Weighted cluster bounds for the ionic Hubbard model on the square lattice at n = 5/4

Spin-½ electrons move on an infinite two-dimensional lattice with sites A and B in each cell. Each cell's bonds, with the far end's cell offset in brackets, are A–B, B–A(1,0), B–A(0,1), B–A(1,1). Each site has four bonds.

  H = −Σ_bonds t T_ij + Σ_sites [U d_i + ε n_i],

with T_ij = Σ_σ (c†_iσ c_jσ + h.c.), n_i = n_i↑ + n_i↓ and d_i = n_i↑ n_i↓. Here t = 1 and U = 8; ε = −3 on A; ε = 3 on B. There are n = 5/4 electrons per site, or 5/2 per cell, and e is the ground-state energy per site. How well do clusters of 2 to 8 sites, and stars, bound e from below?

Bounds are rounded outwards (lower ones down, upper ones up), and levels are rounded down unless marked “about”. Unless stated otherwise, gaps and percentages come from the printed numbers.

Single bonds. Sharing each site's terms equally among its bonds writes H as a sum of two-site operators h.
  4 per cell (1 = A, 2 = B): h = −T_12 + 2(d_1 + d_2) − 0.75 n_1 + 0.75 n_2. Its covalent and two ionic singlets form [[0, −√2, −√2], [−√2, 0.5, 0], [−√2, 0, 3.5]]. With N = 0 to 4 electrons the lowest levels are 0, −1.25, −1.4374, 0.75 and 4.
A bond holds N = 5/2 on average, and the cheapest mixture has N = 2 and 3, with weights 1/2 and 1/2, so e ≥ 2 × [1/2 × (−1.4374) + 1/2 × (0.75)] = −0.6874.

Stars. Give each site its own terms, with μ = 5.8, and half of each of its bonds. Its neighbours then enter through a single orbital 2, with hopping ½√(Σt²).
  A: Σt² = 4 × 1², so h = −T_12 + 8 d_1 − 8.8 n_1, with lowest levels 0, −4.4 − 0.2√509 ≥ −8.9123, −10.7403, −9.2 − 0.2√29 ≥ −10.2771 and −9.6 for N = 0 to 4.
  B: Σt² = 4 × 1², so h = −T_12 + 8 d_1 − 2.8 n_1, with lowest levels 0, −1.4 − 0.2√74 ≥ −3.1205, −3.6737, −0.2 − 0.2√194 ≥ −2.9857 and 2.4 for N = 0 to 4.
So e ≥ [−10.7403 − 3.6737 + 5.8 × 2.5]/2 = 0.0430.

Upper bounds come from trial states. Uncorrelated sites, filled at random so as to minimize just the on-site terms, have energy 1.25. A Hartree–Fock state (local spins up to 0.37, a net spin of 0.12 per site) gives e ≤ 0.5519. Separate strips holding 7/8 of the bonds, in matrix-product states of bond dimension 120, give e ≤ 0.5258. A gap is the distance from a lower bound to 0.5258, relative to the energy 1.25 − 0.5258 = 0.7242 gained over the uncorrelated sites.

Anderson's clusters. Averaging a ground state over the lattice's symmetries keeps its energy and gives equivalent terms equal means. So if a cluster operator h has the same total coefficient, for each type of term, as one cell of H − μ Σ n_i, then 2e − 2.5μ = ⟨h⟩, which is at least the lowest level λ of h over all sectors of particle number and Sᶻ. Each bound has its own best μ, and a cluster's means refer to a mixture of the lowest states of h with the right density. The table gives the lower bound on e when each total is shared equally, and when the shares are optimized. Sites are named by position, so B10 is site B of cell (1,0).
row | sites | shape | bonds | largest sector | equal weights | optimized | gap | seconds
(a) | A00 B00 A01 | path | 2 | 9 | −0.6294 | −0.6294 | 160% | <0.1
(b) | B00 A01 B01 A11 | 4-ring | 4 | 36 | −0.1281 | −0.1281 | 90% | <0.1
(c) | A00 B00 A01 A10 | star | 3 | 36 | −0.3170 | −0.3170 | 116% | <0.1
(d) | A00 B00 A01 B01 A11 | 4-ring, one dangling site | 5 | 100 | −0.0622 | −0.0309 | 77% | 0.1
(e) | A00 B00 A01 A10 A11 | star | 4 | 100 | −0.0372 | −0.0372 | 78% | <0.1
(f) | B00 A01 B01 A10 B10 A11 | two 4-rings | 7 | 400 | 0.0901 | 0.1292 | 55% | 0.4
(g) | A00 B00 A01 B01 A10 A11 | 4-ring, two dangling sites | 6 | 400 | −0.0489 | 0.0318 | 68% | 0.3
(h) | A00 B00 A01 B01 A10 B10 A11 | two 4-rings, one dangling site | 8 | 1225 | 0.0848 | 0.1707 | 49% | 1
(i) | B00 A01 B01 A02 B02 A11 B11 A12 | three 4-rings | 10 | 4900 | 0.1321 | 0.2071 | 44% | 9
(j) | A00 B00 A01 B01 A10 B10 A11 B11 | two 4-rings, two dangling sites | 9 | 4900 | 0.0686 | 0.2256 | 41% | 9
With equal weights (g), (h) and (j) each lose to some smaller cluster. Optimized, (h) with 7 sites beats every equal-weight row. At equal size, optimized (j) beats (i) despite having fewer bonds.

Number the sites as listed, from 1. Row (d) has bonds 12 23 25 34 45. Its optimized weights, at μ = 5.95, round to
  h = −0.57 T_12 − 1.96(T_23 + T_25)/2 − 1.47(T_34 + T_45)/2 + 1.03 d_1 + 6.97(d_3 + d_5)/2 + 5.55 d_2 + 2.45 d_4 − 1.26 n_1 − 7.69(n_3 + n_5)/2 − 2.04 n_2 − 0.91 n_4.
With 0, 1, 2, … electrons the lowest levels are about 0.00, −4.83, −9.11, −11.74, −13.15, −14.22, −14.938, −14.936, −14.11, −11.87, −7.80. The proved minimum gives e ≥ [−14.9380 + 5.95 × 2.5]/2 = −0.0315. A separate certificate, not shown, has less rounded coefficients, and its own minimum over all particle numbers gives −0.0309.

Row (f) has bonds 12 14 16 23 36 45 56. Its optimized weights, at μ = 5.93, round to
  h = −1.11(T_12 + T_14)/2 − 0.88 T_16 − 0.54(T_23 + T_45)/2 − 1.47(T_36 + T_56)/2 + 2.72(d_2 + d_4)/2 + 5.28 d_6 + 4.66 d_1 + 3.34(d_3 + d_5)/2 − 3(n_2 + n_4)/2 − 5.93 n_6 − 1.68 n_1 − 1.25(n_3 + n_5)/2.
The levels are about 0.00, −6.30, −9.39, −11.11, −12.66, −13.78, −14.51, −14.570, −14.566, −13.94, −12.89, −11.11, −7.72. The proved minimum gives e ≥ [−14.5697 + 5.93 × 2.5]/2 ≥ 0.1276. A separate certificate with less rounded coefficients gives 0.1292.

Row (h) has bonds 12 23 25 27 34 47 56 67. In its certificate, at μ = 6.14, h is the sum over rows of the coefficient times the average of the operators.
operators | equal share | mean at equal shares (uncertified) | optimized coefficient, rounded
T_ij, total −4:
  T_12 | 1/8 | 0.87 | −0.32
  T_23, T_25 | 1/4 | 0.71 | −1.02
  T_27 | 1/8 | 0.72 | −0.93
  T_34, T_56 | 1/4 | 1.02 | −0.54
  T_47, T_67 | 1/4 | 0.65 | −1.19
d_i on A, total 8:
  d_1 | 1/4 | 0.77 | 0.33
  d_3, d_5 | 1/2 | 0.52 | 2.58
  d_7 | 1/4 | 0.64 | 5.09
d_i on B, total 8:
  d_2 | 1/3 | 0.10 | 5.2
  d_4, d_6 | 2/3 | 0.05 | 2.8
n_i on A, total −9.14:
  n_1 | 1/4 | 1.77 | −0.44
  n_3, n_5 | 1/2 | 1.51 | −2.93
  n_7 | 1/4 | 1.62 | −5.77
n_i on B, total −3.14:
  n_2 | 1/3 | 0.90 | −1.97
  n_4, n_6 | 2/3 | 0.89 | −1.17
The levels are about 0.00, −6.12, −9.29, −10.90, −12.39, −13.48, −14.22, −14.68, −14.980, −15.009, −15.008, −14.49, −13.65, −12.18, −8.56. The proved minimum gives e ≥ [−15.0095 + 6.14 × 2.5]/2 ≥ 0.1702. A separate certificate with less rounded coefficients gives 0.1707. Equal weights let ⟨T_34⟩ exceed ⟨T_47⟩ by 0.37, and the optimum brings both to about 0.74.

Reweighting (h) gains 0.0859, or 19% of its gap at equal weights. By the unrounded bounds of separate runs, reweighting only T_ij gives 29% of that gain, only d_i gives 17% and only n_i gives 13%. Reweighting all but T_ij gives 32%, all but d_i gives 57% and all but n_i gives 57%.

The gap 0.3551 of (h) splits among the terms of H by the difference of their uncertified means:
term | coefficient per site | mean in the bound | in the best trial state | part of the gap
T_ij | −2 | 0.7374 | 0.5177 | 0.4394
d_i on A | 4 | 0.6165 | 0.6210 | 0.0180
d_i on B | 4 | 0.0623 | 0.0421 | −0.0808
n_i on A | −1.5 | 1.6066 | 1.6138 | −0.0108
n_i on B | 1.5 | 0.8934 | 0.8863 | −0.0107

Result: 0.2256 ≤ e ≤ 0.5258, a gap of 41%. The lower bound comes from row (j), by a separate certificate that is not shown. The best mean-field energy found, 0.5519, is too high by 0.0261 to 0.3263.